Density-matrix bounds for H₃SiOH and H₃NO at infinite separation

A is silanol (H₃SiOH). The model geometry is Cs, with these bond lengths in Å: Si–O 1.66; O–H1 0.96; Si–H2, Si–H3 1.49; Si–H4 1.48. Angles: H4–Si–O 106°, H2–Si–O 112°, H1–O–Si 120°. Dihedrals: H2–Si–O–H1 61°, H4–Si–O–H1 180°. H_A is its Coulomb Hamiltonian in the natural orbitals of a ¹A′ CASSCF(6,6)/cc-pVDZ solution (Cs labels), with 10 inner orbitals (8 a′, 2 a″) kept full. It is counted from the determinant with occupations |222000⟩, at −366.1520 hartree.
1 (a′): σ(Si–O, Si–H); O 2p 39%, Si 3s 23%, H2/H3 1s 17%
2 (a′): σ(Si–O, Si–H); H2/H3 1s 35%, O 2p 31%, Si 3p 22%
3 (a″): σ(Si–H2, Si–H3); H2/H3 1s 62%, Si 3p 35%
4 (a′): σ*(Si–O, Si–H); Si 3s 40%, H2/H3 1s 38%
5 (a″): σ*(Si–H2, Si–H3); Si 3p 50%, H2/H3 1s 36%, non-valence 12%
6 (a′): partly outer

B is ammonia oxide (H₃NO). The model geometry is C3v, with these bond lengths in Å: N–O 1.31; each N–H 1.05. Angle: H1–N–H2 103°. H_B is its Coulomb Hamiltonian in the natural orbitals of a ¹A′ CASSCF(2,2)/cc-pVDZ solution (Cs labels), with 8 inner orbitals (6 a′, 2 a″) kept full. It is counted from the determinant with occupations |20⟩, at −130.9460 hartree.
7 (a′): σ(N–O); O 2p 48%, N 2p 37%
8 (a′): σ*(N–O); O 2p 48%, N 2p 27%

E is the lowest energy, in millihartree (mEh), of H = H_A + H_B with 8 electrons, in any spin and shared in any way between these fixed orbitals. This finite model is defined by its integrals in double precision, and its lower bounds say nothing about the continuum. Does a lower bound for the whole equal the sum of those for the parts?

Energy bounds are rounded outwards (lower ones down, upper ones up). The gaps and percentages that follow come from the printed numbers.

⟨H⟩ is linear in the one- and two-electron density matrices (the moments), so its minimum under conditions that every state obeys is a lower bound, here certified in interval arithmetic. The minimizing moments are called the optimum. With annihilators a, occupations n = a†a and their total N, ⟨Y†Y⟩ ≥ 0 for any linear combination Y of monomials aa (D), a†a† (Q) or a†a (G). For aaa (T1) or a†aa (T2), the three-electron terms cancel in ⟨Y†Y + YY†⟩ ≥ 0. T2′ is ⟨Y†Y + CC†⟩ ≥ 0, where C is of type a†aa and Y adds single annihilators to it.

With 6 electrons, A's lowest singlet has the leading weights |222000⟩ 0.974, |211110⟩ 0.0048, |112101⟩ 0.0033, |220200⟩ 0.0031. With 2 electrons, B's lowest singlet has the leading weights |20⟩ 0.988, |02⟩ 0.012. H conserves N_A, the number of electrons on A, so each part can be bounded alone at each charge, by DQG from below and full CI from above.
N_A | charges | spins of the trial states | E_A in | E_B in | sum in
4 | H₃SiOH²⁺ + H₃NO²⁻ | 0, 0 | [1252.5, 1253.9] | [2293.6, 2293.7] | [3546.1, 3547.6]
5 | H₃SiOH⁺ + H₃NO⁻ | 1/2, 1/2 | [418.4, 423.5] | [737.5, 737.6] | [1155.9, 1161.1]
6 | H₃SiOH + H₃NO | 0, 0 | [−44.504, −43.150] | [−22.999, −22.998] | [−67.503, −66.148]
7 | H₃SiOH⁻ + H₃NO⁺ | 1/2, 1/2 | [454.7, 461.9] | [719.5, 719.6] | [1174.2, 1181.5]
8 | H₃SiOH²⁻ + H₃NO²⁺ | 0, 0 | [1369.3, 1370.7] | [2146.8, 2146.9] | [3516.1, 3517.6]
So −67.503 ≤ E ≤ −66.148, and this model's lowest split is H₃SiOH + H₃NO. T1 and T2′ on each part raise the lower bound to −66.153. The trial energy of H₃SiOH⁺ + H₃NO⁻ is 1227.248 mEh higher. This transfer energy is not the real species', since the orbitals were optimized for H₃SiOH + H₃NO, and favour those charges. The correlation energy, −E, is thus 66.148 mEh.

Now bound all 8 orbitals together, with spin-averaged moments and only ⟨X(N − 8)⟩ = 0 for X = 1 or a†a. The integer cuts are ⟨(N_A − j)(N_A − j − 1)⟩ ≥ 0 for whole j, which hold since no integer lies between j and j + 1. Gaps are to the numerically exact trial energy, −66.148. The last four columns are rounded, uncertified moments of each optimum.
conditions | E ≥ | gap over correlation energy | seconds | ⟨N_A⟩ | its variance | ⟨H_A⟩ | ⟨H_B⟩
DQ | −108.7 | 64% | 0.05 | 6.000 | 0.033 | −82.0 | −26.7
DQG | −67.518 | 2.1% | 0.1 | 6.000 | 0.000 | −44.5 | −23.0
DQG+T1 | −66.279 | 0.20% | 0.2 | 6.000 | 0.000 | −43.3 | −23.0
DQG, plus T1 and T2′ on each part | −66.154 | 0.0091% | 0.6 | 6.000 | 0.000 | −43.2 | −23.0
DQG+T1+T2′ | −66.152 | 0.0060% | 1.6 | 6.000 | 0.000 | −43.2 | −23.0
DQG and integer cuts | −67.518 | 2.1% | 0.1 | 6.000 | 0.000 | −44.5 | −23.0
DQG+T1+T2′ and integer cuts | −66.152 | 0.0060% | 1.6 | 6.000 | 0.000 | −43.2 | −23.0

DQG on the whole is 0.015 mEh (0.023% of the correlation energy) below DQG on the parts. Its occupations are 1.99, 1.98, 1.98, 0.02, 0.02, 0.01, 1.98, 0.02, against 1.99, 1.98, 1.98, 0.02, 0.01, 0.01, 1.98, 0.02 in Ψ, the product of the two trial states, each averaged over its spin.

The DQ optimum violates G within one part, for example on orbital 3 [A: σ(Si–H2, Si–H3)]. For Y = a†₃↑a₃↓, Y†Y = (1−n₃↑)n₃↓ = n₃↓ − n₃↑n₃↓ has the mean 0.004 in Ψ, but −0.017 in that optimum. Adding this inequality gives E ≥ −105.5, closing 7.5% of the gap.

The DQG optimum violates T1 within one part, for example on orbitals 2 [A: σ(Si–O, Si–H)], 3 [A: σ(Si–H2, Si–H3)], 4 [A: σ*(Si–O, Si–H)], 5 [A: σ*(Si–H2, Si–H3)] and 6 [A: partly outer]. Take Y₁ = a₆↑a₅↑a₃↓ and Y₂ = a₆↑a₄↑a₂↓ (braces are anticommutators).
rounded mean of | Ψ | DQG
{Y₁†, Y₁} = n₃↓n₅↑n₆↑ + (1−n₃↓)(1−n₅↑)(1−n₆↑) = 1 − n₃↓ − n₅↑ − n₆↑ + n₃↓n₅↑ + n₃↓n₆↑ + n₅↑n₆↑ | 0.0054 | 0.0066
{Y₂†, Y₂} = n₂↓n₄↑n₆↑ + (1−n₂↓)(1−n₄↑)(1−n₆↑) | 0.0020 | 0.0005
{Y₁†, Y₂} = [n₆↑ + (1−n₆↑)]a†₃↓a†₅↑a₄↑a₂↓ = a†₃↓a†₅↑a₄↑a₂↓ | −0.0032 | −0.0031
In the last column the cross term's size exceeds the Cauchy–Schwarz limit √(0.0066×0.0005) = 0.0018. For Y = Y₁ + 2Y₂, ⟨Y†Y + YY†⟩ = 0.0066 + 4×0.0005 − 4×0.0031 = −0.0038, against 0.0006 in Ψ. Adding this 2×2 block gives E ≥ −67.456, closing 4.5% of the gap.

The DQG optimum violates T2 within one part, for example on orbitals 4 [A: σ*(Si–O, Si–H)], 5 [A: σ*(Si–H2, Si–H3)] and 6 [A: partly outer]. Take Y₁ = a†₄↓a₆↑a₅↑ and Y₂ = a†₅↓a₆↑a₄↑.
rounded mean of | Ψ | DQG
{Y₁†, Y₁} = (1−n₄↓)n₅↑n₆↑ + n₄↓(1−n₅↑)(1−n₆↑) = n₄↓ − n₄↓n₅↑ − n₄↓n₆↑ + n₅↑n₆↑ | 0.0064 | 0.0082
{Y₂†, Y₂} = n₄↑(1−n₅↓)n₆↑ + (1−n₄↑)n₅↓(1−n₆↑) | 0.0032 | 0.0017
{Y₁†, Y₂} = −[n₆↑ + (1−n₆↑)]a†₅↑a†₅↓a₄↓a₄↑ = −a†₅↑a†₅↓a₄↓a₄↑ | −0.0041 | −0.0047
In the last column the cross term's size exceeds the Cauchy–Schwarz limit √(0.0082×0.0017) = 0.0037. For Y = Y₁ + 2Y₂, ⟨Y†Y + YY†⟩ = 0.0082 + 4×0.0017 − 4×0.0047 = −0.0038, against 0.0028 in Ψ. Adding this 2×2 block gives E ≥ −67.497, closing 1.5% of the gap.

The DQG optimum violates T1 across the two parts, for example on orbitals 3 [A: σ(Si–H2, Si–H3)], 7 [B: σ(N–O)] and 8 [B: σ*(N–O)]. For Y = a₈↑a₇↑a₃↑, {Y†, Y} = n₃↑n₇↑n₈↑ + (1−n₃↑)(1−n₇↑)(1−n₈↑) = 1 − n₃↑ − n₇↑ − n₈↑ + n₃↑n₇↑ + n₃↑n₈↑ + n₇↑n₈↑ has the rounded mean 0.00000 in Ψ, but −0.00014 in that optimum. Adding this inequality gives E ≥ −67.514, closing 0.3% of the gap.